The first gap of a non-separable two-dimensional optical lattice, without searching the zone

An atom in the infinite continuum has H = −(∂x² + ∂y²) + V, of period 2π in each coordinate, with

V = −0.5 C₁ − 0.5 C₂ − 0.8 C₃
C₁ = cos x
C₂ = cos y
C₃ = cos x cos y

All quantities are dimensionless, and Eₙ(k) is the nth Bloch level. Bound Δ = min E₂(k) − max E₁(k).

Bounds are rounded outwards (lower ones down, upper ones up). Percentages and bounds on Δ come from the printed numbers.

First compare with separable potentials. For factors in [−1, 1], a product falls short of 1 by at most the sum of their shortfalls, and is at most the mean of their squares. Both bounds are exact at the origin:

−1 + cos x + cos y ≤ C₃ ≤ 1/2 + (1/4) cos 2x + (1/4) cos 2y
V ≥ V₋ = −0.4 − 0.5 cos x − 0.2 cos 2x − 0.5 cos y − 0.2 cos 2y
V ≤ V₊ = 0.8 − 1.3 cos x − 1.3 cos y

Their bands are sums of one-dimensional bands, whose edges are periodic or antiperiodic levels. Leaving out the constants:

axis | V₋: band 1 starts above | V₋: band 2 starts above | V₊: band 1 ends below
x | −0.134 | 0.484 | −0.554
y | −0.134 | 0.484 | −0.554

So E₁ ≤ 0.8 − 0.554 − 0.554 = −0.308 and, exciting along x, E₂ ≥ −0.4 + 0.484 − 0.134 = −0.05. That proves Δ ≥ 0.258.

Next put walls at x, y = ±π. Every Bloch state is allowed by free (Neumann) walls, and every state within hard (Dirichlet) walls obeys any Bloch condition. So at all k, E₂ is at least the second free level N₂, and E₁ at most the first hard level D₁. The box's states separate by parity. Term by term, V ≥ v = −(0.5×1 + 0.5×1 + 0.8×1) = −1.8.

The factor cosⁿ(x/2) vanishes on the walls, and has ⟨−∂x²⟩ = n²/(8n − 4) and ⟨cos hx⟩ = n!²/[(n − h)!(n + h)!]. The product with n = 2 and 2 has kinetic energy 1/3 + 1/3, and ⟨C₁⟩ = 2/3, ⟨C₂⟩ = 2/3 and ⟨C₃⟩ = 4/9. So D₁ ≤ −0.355, which with the bound from V₋ gives Δ ≥ 0.305.

N₂ is the least of the second all-even free level and the other parities' lowest ones.

In large bases of sines and cosines, Ritz's method and a Schur complement, with V ≥ −1.8 on the omitted functions, give:

walls | first function | its energy | lowest level | second level
free | 1 | 0 | [−0.457, −0.456] | [0.795, 0.796]
free | sin(y/2) | 0.5 | [0.40247, 0.40248] | –
free | sin(x/2) | 0.5 | [0.40247, 0.40248] | –
free | sin(x/2) sin(y/2) | 0.8 | [0.784, 0.785] | –
hard | cos(x/2) cos(y/2) | −0.2 | [−0.38757, −0.38756] | –

So N₂ ≥ 0.40247, from the sin(y/2) level, D₁ ≤ −0.38756, and Δ ≥ 0.79003. Conversely, E₂ ≤ 0.40248 at k = (0, 1/2) and E₁ ≥ −0.38757 at (1/2, 1/2), so Δ ≤ 0.79005. Reflected in the walls, a box's states are Bloch states, and here the walls lose nothing within the precision. Smaller bases, with at least one function for each level, fall short of that upper bound on Δ as follows.

kinetic energy up to | free functions | N₂ ≥ | D₁ ≤ | Δ ≥ | relative shortfall | time
1 | 6 | −0.56 | −0.19 | −0.37 | 147% | 10 ms
2.5 | 13 | 0.324 | −0.367 | 0.691 | 13% | 22 ms
5 | 22 | 0.4014 | −0.3840 | 0.7854 | 0.59% | 8 ms
10 | 39 | 0.40245 | −0.38753 | 0.78998 | 0.0089% | 10 ms

Moving one pair of walls to 0 and 2π gives N₂ ≥ −0.419 and D₁ ≤ 0.552 for x; N₂ ≥ −0.419 and D₁ ≤ 0.552 for y. Each of these fails to separate the bands.